Free energy of equilibrium polymers with rings on the square lattice

Each edge of the infinite square lattice is empty (0) or carries a bond (1). A vertex has Boltzmann weight 2 with no bond; 1 with one bond, two bonds in line or two bonds at a right angle; and is otherwise forbidden. Bound κ = lim Z^(1/N), where Z sums these weights on a rectangle of N vertices, with the outgoing edges free. The free energy per vertex is −kT ln κ.

Bounds are rounded outwards (lower ones down, upper ones up), and the gaps between them come from the printed numbers.

Let λₙ and μₙ be the growth factors of Z per row on an open strip and on a cylinder, with rows of n vertices. Building Z column by column instead uses a matrix S that is symmetric, because the weights are mirror symmetric. Rayleigh's principle for S, with half of a strip as trial vector, gives κ^(n−m) ≥ λₙ/λₘ for even m < n, and tr Sⁿ gives κⁿ ≤ μₙ for even n (Calkin–Wilf).

Each growth factor is the top eigenvalue of a transfer matrix T, in which a row stands for the n edges that lead to the next. Rows equivalent under spatial symmetry form one class. Entry (i, j) sums the weights of all rows of class j that can follow one of class i. Rows that are forbidden, or that nothing can follow, are left out.

With no vertices a row is one free edge, so λ₀ = 2.
Strip of 1, on 0, 1: T = [5 3; 3 1], so λ₁ = 3 + √13 ≈ 6.6056.
Strip of 2, on 00, 01, 11: T = [13 16 5; 8 8 2; 5 4 1] has the characteristic factor x³ − 22x² − 36x + 8, so λ₂ ≈ 23.516.
Cylinder of 2, joined both ways round, on 00, 01, 11: T = [7 8 3; 4 5 1; 3 2 1] has the characteristic factor x² − 12x − 8, so μ₂ = 6 + 2√11 ≈ 12.633.
Strip of 3, on 000, 001, 010, 011, 101, 111: T = [34 42 21 26 13 8; 21 21 13 13 5 3; 21 26 9 12 8 4; 13 13 6 7 3 2; 13 10 8 6 2 1; 8 6 4 4 1 1] maps (49, 27, 28, 16, 15, 9) to (4071, 2270, 2331, 1331, 1266, 754), so 4071/49 ≤ λ₃ ≤ 1266/15. Numerically, λ₃ ≈ 83.448.
Cylinder of 3, on 000, 001, 011, 111: T = [18 33 21 4; 11 19 10 2; 7 10 6 1; 4 6 3 1] maps (21, 12, 7, 4) to (937, 537, 313, 181), so 937/21 ≤ μ₃ ≤ 181/4. Numerically, μ₃ ≈ 44.697.
Strip of 4, on 0000, 0001, 0010, 0011, 0101, 0110, 0111, 1001, 1011, 1111: T = [89 110 110 68 68 34 42 34 42 13; 55 55 68 34 34 21 21 13 16 5; 55 68 58 37 36 15 19 21 23 6; 34 34 37 21 18 10 11 8 10 3; 34 34 36 18 19 9 9 8 9 2; 34 42 30 20 18 9 12 13 12 4; 21 21 19 11 9 6 7 5 5 2; 34 26 42 16 16 13 10 5 6 2; 21 16 23 10 9 6 5 3 4 1; 13 10 12 6 4 4 4 2 2 1] maps (38, 21, 22, 12, 12, 13, 7, 12, 7, 4) to (11234, 6265, 6435, 3673, 3589, 3747, 2127, 3495, 2049, 1210), so 3747/13 ≤ λ₄ ≤ 3673/12. Numerically, λ₄ ≈ 296.16.
Cylinder of 4, on 0000, 0001, 0011, 0101, 0111, 1111: T = [47 116 72 36 44 7; 29 67 38 19 22 3; 18 38 22 10 12 2; 18 38 20 11 10 1; 11 22 12 5 7 1; 7 12 8 2 4 1] maps (36, 21, 12, 12, 7, 4) to (5760, 3301, 1922, 1892, 1115, 656), so 3301/21 ≤ μ₄ ≤ 656/4. Numerically, μ₄ ≈ 158.66.

Each eigenvalue lies between a Rayleigh quotient and the largest ratio (Tv)ᵢ/vᵢ of a positive vector (Collatz–Wielandt), and what follows uses those enclosures unrounded, or the exact values. The table takes the best m, and gives the least gap so far in ln κ over the estimated entropy, Δ ≈ 1.05 per vertex.
n | m | κ ≥ | κ ≤ | gap/Δ | time
1 | 0 | 3.3027 | – | – | <0.01 s
2 | 0 | 3.4290 | 3.5544 | 3.4% | <0.01 s
3 | 2 | 3.5484 | – | 0.16% | <0.01 s
4 | 2 | 3.54879 | 3.54908 | 0.0078% | <0.01 s
5 | 4 | 3.5490626 | – | 0.00047% | <0.01 s
6 | 4 | 3.549063290 | 3.549063922 | 1.7×10⁻⁵% | <0.01 s
7 | 6 | 3.549063905 | – | 4.6×10⁻⁷% | <0.01 s

Parity matters here: λ₂/λ₁ = 3.560 exceeds κ and μ₃^(1/3) = 3.54889 is below κ.

Altogether 3.549063905 ≤ κ ≤ 3.549063922, so 1.2666838799 ≤ ln κ ≤ 1.2666838848. With all weights raised to the powers 1 ∓ 0.0002, μ₆ gives κ ≤ 3.548908020 and κ ≤ 3.549219853. As ln κ is convex in that power, chords to κ ≥ 3.549063905 bound its slope, the mean log weight per vertex: 0.219619 ≤ ⟨ln w⟩ ≤ 0.219699. So the entropy has 1.046984 ≤ ln κ − ⟨ln w⟩ ≤ 1.047065.